Magnetization steps of spins 1/2 on a 12-site fragment of the face-centred cubic lattice

All 12 sites have spin s = 1/2. H = Σ J Sᵢ·Sⱼ over 21 bonds:
J = 1 on 1–2, 1–4, 1–5, 1–6, 2–5, 2–6, 3–7, 3–8, 4–6, 5–6, 5–10, 6–7, 6–10, 7–8, 7–9, 7–11, 7–12, 8–11, 8–12, 9–12, 11–12
Bound the lowest energy E(S) of each total spin. With M the total Sᶻ, which M are provably the ground state's in H − hM?

Bounds on E(S) are rounded outwards (lower ones down, upper ones up), and the largest ε is rounded up. Gaps, steps and percentages come from the printed numbers.

The polarized state has E(6) = 21×0.25 = 5.25. A magnon Σ uᵢS⁻ᵢ lowers this by ε if εuᵢ = Σⱼ J sⱼ(uᵢ − uⱼ). Here Σⱼ J sⱼ is 2 on {1,5,8,12}, 1.5 on {2,11}, 1 on {3,4,9,10} and 3 on {6,7}, which leads to ε(ε − 3)(ε² − 4ε + 1/2)(ε² − (7/2)ε + 9/4)²(ε² − (7/2)ε + 11/4)² = 0. The largest ε is the top root of ε² − 4ε + 1/2, just under 3.8709. Magnons are bosons whose hard cores and SᶻSᶻ repulsion (J > 0) only raise the energy, so E(6 − k) ≥ 5.25 − 3.8709k, and ε is the saturation field.

For S = 2, split H − (2/3)M into solvable pieces, whose minima add up to a lower bound. S(A) sums the spins on the sites A, and a ⊗ b → c gives the sizes of two spins and of their sum. M′ is a piece's own M:
  (1/3) S₁·S₄ − (1/3)M′ is least at 1/2 ⊗ 1/2 → 0: (1/3)×(−3/4) − (1/3)×0 = −1/4; likewise S₃·S₈, S₅·S₁₀ and S₉·S₁₂
  (1/6) S₆·S(2,7) is least at 1/2 ⊗ 1 → 1/2: (1/6)×(−1) = −1/6; likewise S₇·S(6,11)
  (1/6) S₆·S(2,4,7) is least at 1/2 ⊗ 3/2 → 1: (1/6)×(−5/4) = −5/24; likewise S₆·S(2,7,10), S₇·S(3,6,11) and S₇·S(6,9,11)
  (1/6) S₆·S(2,4,10) − (1/3)M′ is least at 1/2 ⊗ 3/2 → 1: (1/6)×(−5/4) − (1/3)×1 = −13/24; likewise S₇·S(3,9,11)
  (1/3) S(1,2,5)² is least at spin 1/2: (1/3)×(3/4) = 1/4; likewise S(8,11,12)²
  (1/3) S(1,4,6)² is least at spin 1/2: (1/3)×(3/4) = 1/4; likewise S(3,7,8)², S(5,6,10)² and S(7,9,12)²
  (1/6) S(1,2,5,6)² − (1/3)M′ is least at spin 0: (1/6)×0 − (1/3)×0 = 0; likewise S(7,8,11,12)²
Bonds in several pieces get their full J: 2/3 + 1/3 = 1 on 1–2, 1–4, 1–5, 1–6; 1/3 + 4×1/6 = 1 on 2–6; 2/3 + 2×1/6 = 1 on 3–7; 6×1/6 = 1 on 6–7 (and bonds equivalent by symmetry). The pieces' fields total 2×1/3 = 2/3 on every site. Subtract the squares' s(s+1) terms, 11/2. The sum is −4×1/4 − 2×1/6 − 4×5/24 − 2×13/24 + 2×1/4 + 4×1/4 − 11/2 = −29/4, so at M = S, E(S) ≥ −29/4 + (2/3)S.

A moment bound minimizes ⟨H⟩ requiring only ⟨O†O⟩ ≥ 0 for spin polynomials O of a given degree (at degree 3, scalars and vectors on connected sites), and that S² acts as S(S+1) in the moments used. From degree 2 it also uses two facts about a sector's lowest state: ⟨[H, Sᵢ·Sⱼ×Sₖ]⟩ = 0, and ⟨[O, [H, O]]⟩ ≥ 0 for O = Σ c Sᵢ·Sⱼ. At S = 2 the sizes are 19 (<0.1 s), 290 (0.3 s) and 865 (1 s) moments. Certified bounds on E(S), with the pieces retuned for each S:
S | multiplets | magnons ≥ | pieces ≥ | degree 1 ≥ | degree 2 ≥ | degree 3 ≥ | trial ≤
5 | 11 | 1.379 | 1.057 | −3.590 | 1.379 | 1.379 | 1.380
4 | 54 | −2.492 | −2.250 | −5.433 | −1.092 | −0.994 | −0.991
3 | 154 | −6.363 | −4.417 | −6.765 | −2.969 | −2.876 | −2.875
2 | 275 | −10.234 | −5.917 | −7.627 | −4.330 | −4.310 | −4.309
1 | 297 | −14.105 | −6.150 | −8.108 | −5.011 | −4.885 | −4.866
0 | 132 | −17.976 | −6.250 | −8.318 | −5.353 | −5.353 | −5.352

Relative to the spectrum's width, about 5.25 + 5.352 = 10.602, the worst gaps to the trial energies are 119% for magnons (at S = 0), 15% for pieces (at S = 2), 47% for degree 1 (at S = 5), 1.4% for degree 2 (at S = 1) and 0.18% for degree 3 (at S = 1).

M = S is lowest wherever its trial energy − hS is below the lower bound − hS′ of every other spin S′. That proves these steps below saturation:
  M = 0 between h = 0 and −4.885 + 5.352 = 0.467
  M = 1 between h = −4.866 + 5.353 = 0.487 and −4.31 + 4.866 = 0.556
  M = 2 between h = −4.309 + 4.885 = 0.576 and −2.876 + 4.309 = 1.433
  M = 3 between h = −2.875 + 4.31 = 1.435 and −0.994 + 2.875 = 1.881
  M = 4 between h = −0.991 + 2.876 = 1.885 and 1.379 + 0.991 = 2.37
  M = 5 between h = 1.38 + 0.994 = 2.374 and 5.25 − 1.38 = 3.87
The widest of these, at 5/6 of the full M, spans 39% of the saturation field.